Order of two Bloch levels at X in a face-centred cubic lattice with space group Fm3̄m

A particle in the infinite continuum has H = −∇² + V, with

V = 1.5 C₁ + 0.5 C₂
C₁ = cos x cos y cos z
C₂ = cos 3x cos y cos z + cyclic

Lengths are in units of a/2π and energies of (2πħ/a)²/2m, for a cube of side a. Reciprocal vectors G = (h, j, l) have integer entries that are all even or all odd, and |G|² = h² + j² + l².

At Bloch vector k = (1, 0, 0), sector A is even under (x, y, z) → (x, −y, z) and (x, −z, −y), and odd under (−x, y, z). Sector B is even under (−x, y, z), (x, −z, −y) and (x, y, −z). Bound their lowest levels, E_A and E_B, and Δ = E_B − E_A. “+ cyclic” adds the two images, under x → y → z → x, of all the terms before it in its sum.

Bounds are rounded outwards (lower ones down, upper ones up). Percentages, and bounds on Δ for this V, come from the printed numbers.

Term by term, V ≥ v = −(1.5×1 + 0.5×3) = −3.

Sector A has symmetrized waves of kinetic energy 1, 5, 6, …, of which 16 are needed.

function | kinetic energy t | mean square
f₁ = sin x | 1 | 1/2
f₂ = sin x cos 2y + sin x cos 2z | 5 | 1/2
f₃ = sin 2x cos y cos z | 6 | 1/8
f₄ = sin 3x | 9 | 1/2
f₅ = sin x cos 2y cos 2z | 9 | 1/8
f₆ = sin 3x cos 2y + sin 3x cos 2z | 13 | 1/2
f₇ = sin 2x cos 3y cos z + sin 2x cos y cos 3z | 14 | 1/4
f₈ = sin 3x cos 2y cos 2z | 17 | 1/8
f₉ = sin x cos 4y + sin x cos 4z | 17 | 1/2
f₁₀ = sin 4x cos y cos z | 18 | 1/8
f₁₁ = sin x cos 4y cos 2z + sin x cos 2y cos 4z | 21 | 1/4
f₁₂ = sin 5x | 25 | 1/2
f₁₃ = sin 3x cos 4y + sin 3x cos 4z | 25 | 1/2
f₁₄ = sin 5x cos 2y + sin 5x cos 2z | 29 | 1/2
f₁₅ = sin 3x cos 4y cos 2z + sin 3x cos 2y cos 4z | 29 | 1/4
f₁₆ = sin 5x cos 2y cos 2z | 33 | 1/8

C₁f₁ = (1/2) f₃
C₂f₁ = −(1/2) f₃ + (1/2) f₇ + (1/2) f₁₀
Vf₁ = 0.5 f₃ + 0.25 f₇ + 0.25 f₁₀
C₁f₃ = (1/8) f₁ + (1/8) f₂ + (1/8) f₄ + (1/8) f₅ + (1/8) f₆ + (1/8) f₈
C₂f₃ = −(1/8) f₁ + (1/8) f₅ + (1/8) f₆ + (1/4) f₈ + (1/8) f₉ + (1/8) f₁₁ + (1/8) f₁₂ + (1/8) f₁₃ + (1/8) f₁₄ + (1/8) f₁₅ + (1/8) f₁₆
Vf₃ = 0.125 f₁ + 0.1875 f₂ + 0.1875 f₄ + 0.25 f₅ + 0.25 f₆ + 0.3125 f₈ + 0.0625 f₉ + 0.0625 f₁₁ + 0.0625 f₁₂ + 0.0625 f₁₃ + 0.0625 f₁₄ + 0.0625 f₁₅ + 0.0625 f₁₆

So f₁ has energy θ = 1, and squared couplings (after normalization) w₃ = 0.5²/4 = 0.0625, w₇ = 0.25²/2 = 0.03125 and w₁₀ = 0.25²/4 = 0.015625. Orthogonal to f₁ and f₃, H ≥ t + v ≥ 5 − 3 = 2. So E = 0.9827 is a lower bound if the Schur complement of H − E on f₁ and f₃ is nonnegative. Each other function lowers that by at most the product of its couplings over t + v − E, which leaves 1/2 × [[a, b], [b, c]], with
a = 0.0173 − 0.03125/10.0173 − 0.015625/14.0173 ≥ 0.01306
c = 1.254325 − (9/256)/1.0173 − (13/256)/5.0173 − 0.0625/9.0173 − (29/1024)/13.0173 − (1/512)/17.0173 − 0.0078125/21.0173 − (3/512)/25.0173 − (1/1024)/29.0173 ≥ 1.19978
b = 0.125
As a > 0 and ac ≥ b², E_A ≥ 0.9827. From above, f₁ + u f₃ has energy (1 + 0.25 u + 1.5 u²)/(1 + 0.25 u²), and u = −0.1 gives E_A ≤ 0.9876.

Sector B starts at t = 1, 2, 5, …, of which 13 are needed.

function | t | mean square
g₁ = cos x | 1 | 1/2
g₂ = cos y cos z | 2 | 1/4
g₃ = cos x cos 2y + cos x cos 2z | 5 | 1/2
g₄ = cos 2x cos y cos z | 6 | 1/8
g₅ = cos 3x | 9 | 1/2
g₆ = cos x cos 2y cos 2z | 9 | 1/8
g₇ = cos 3y cos z + cos y cos 3z | 10 | 1/2
g₈ = cos 3x cos 2y + cos 3x cos 2z | 13 | 1/2
g₉ = cos 2x cos 3y cos z + cos 2x cos y cos 3z | 14 | 1/4
g₁₀ = cos 3x cos 2y cos 2z | 17 | 1/8
g₁₁ = cos x cos 4y + cos x cos 4z | 17 | 1/2
g₁₂ = cos 4x cos y cos z | 18 | 1/8
g₁₃ = cos x cos 4y cos 2z + cos x cos 2y cos 4z | 21 | 1/4

C₁g₁ = (1/2) g₂ + (1/2) g₄
C₂g₁ = (1/2) g₄ + (1/2) g₇ + (1/2) g₉ + (1/2) g₁₂
Vg₁ = 0.75 g₂ + g₄ + 0.25 g₇ + 0.25 g₉ + 0.25 g₁₂
C₁g₂ = (1/4) g₁ + (1/4) g₃ + (1/4) g₆
C₂g₂ = (1/4) g₃ + (1/4) g₅ + (1/2) g₆ + (1/4) g₈ + (1/4) g₁₀ + (1/4) g₁₁ + (1/4) g₁₃
Vg₂ = 0.375 g₁ + 0.5 g₃ + 0.125 g₅ + 0.625 g₆ + 0.125 g₈ + 0.125 g₁₀ + 0.125 g₁₁ + 0.125 g₁₃

Here θ = 1, and w₂ = 0.75²/2 = 0.28125, w₄ = 1²/4 = 0.25, w₇ = 0.25² = 0.0625, w₉ = 0.25²/2 = 0.03125 and w₁₂ = 0.25²/4 = 0.015625. Keeping g₁ and g₂, with E = 0.59 below 5 − 3:
a = 0.41 − 0.25/2.41 − 0.0625/6.41 − 0.03125/10.41 − 0.015625/14.41 ≥ 0.292
c = 0.705 − 0.25/1.41 − (29/256)/5.41 − 0.015625/9.41 − (5/256)/13.41 − 0.0078125/17.41 ≥ 0.503
b = 0.375
As a > 0 and ac ≥ b², E_B ≥ 0.59. From above, g₁ + u g₂ has energy (1 + 0.75 u + u²)/(1 + 0.5 u²), and u = −0.61 gives E_B ≤ 0.78.

So far −0.3976 ≤ Δ ≤ −0.2027, which already puts B lower. Now let P project on a sector's n functions of least kinetic energy, listed above or not. Ritz's upper bound ignores the rest. Schur's lower bound keeps the couplings to them, but lowers V to −3 among them. Aronszajn's lowers W = V + 3 ≥ 0 to WP(PWP)⁻¹PW, and also bounds the second level, which Temple's inequality needs.

sector | n | Ritz (upper) | Schur | Aronszajn | Temple | (upper − best lower)/splitting | time
A | 1 | 1.000 | 0.965 | 0.965 | 0.890 | 12% | 5 ms
A | 3 | 0.9875 | 0.9829 | 0.9829 | 0.9747 | 1.5% | 5 ms
A | 7 | 0.9849 | 0.9836 | 0.9836 | 0.9803 | 0.43% | 5 ms
A | 17 | 0.9838235 | 0.9838211 | 0.9838211 | 0.9838053 | 0.00079% | 6 ms
B | 1 | 1.00 | −1.14 | −1.05 | −750.49 | 677% | 4 ms
B | 3 | 0.76 | 0.61 | 0.63 | 0.42 | 43% | 5 ms
B | 7 | 0.6884 | 0.6794 | 0.6797 | 0.6150 | 2.9% | 4 ms
B | 17 | 0.680978 | 0.680898 | 0.680900 | 0.679554 | 0.026% | 5 ms
B | 38 | 0.68090516 | 0.68090500 | 0.68090500 | 0.68089981 | 5.3×10⁻⁵% | 8 ms

Hence −0.30291850 ≤ Δ ≤ −0.30291594, and B is lower. Among all the levels at this k (uncertified), E_A is band 2 and E_B is band 1.

First-order perturbation theory gives Δ = 0, missing the splitting. Second order gives 1 − 0.0625/5 − 0.03125/13 − 0.015625/17 ≈ 0.98418 for A, which is provably too high, by about 0.12% of |Δ|. For B it gives 1 − 0.28125/1 − 0.25/5 − 0.0625/9 − 0.03125/13 − 0.015625/17 ≈ 0.65848, which is provably too low, by about 7.4% of |Δ|.

With λV in place of V, the two unrounded second-order sums predict Δ ≈ −0.3257 λ².

λ | predicted | certified Δ
−1 | −0.326 | [−0.303, −0.302]
0.25 | −0.0204 | [−0.0203, −0.0202]
0.5 | −0.0814 | [−0.0797, −0.0796]
1 | −0.326 | [−0.303, −0.302]
2 | −1.30 | [−1.08, −1.07]
4 | −5.21 | [−3.42, −3.41]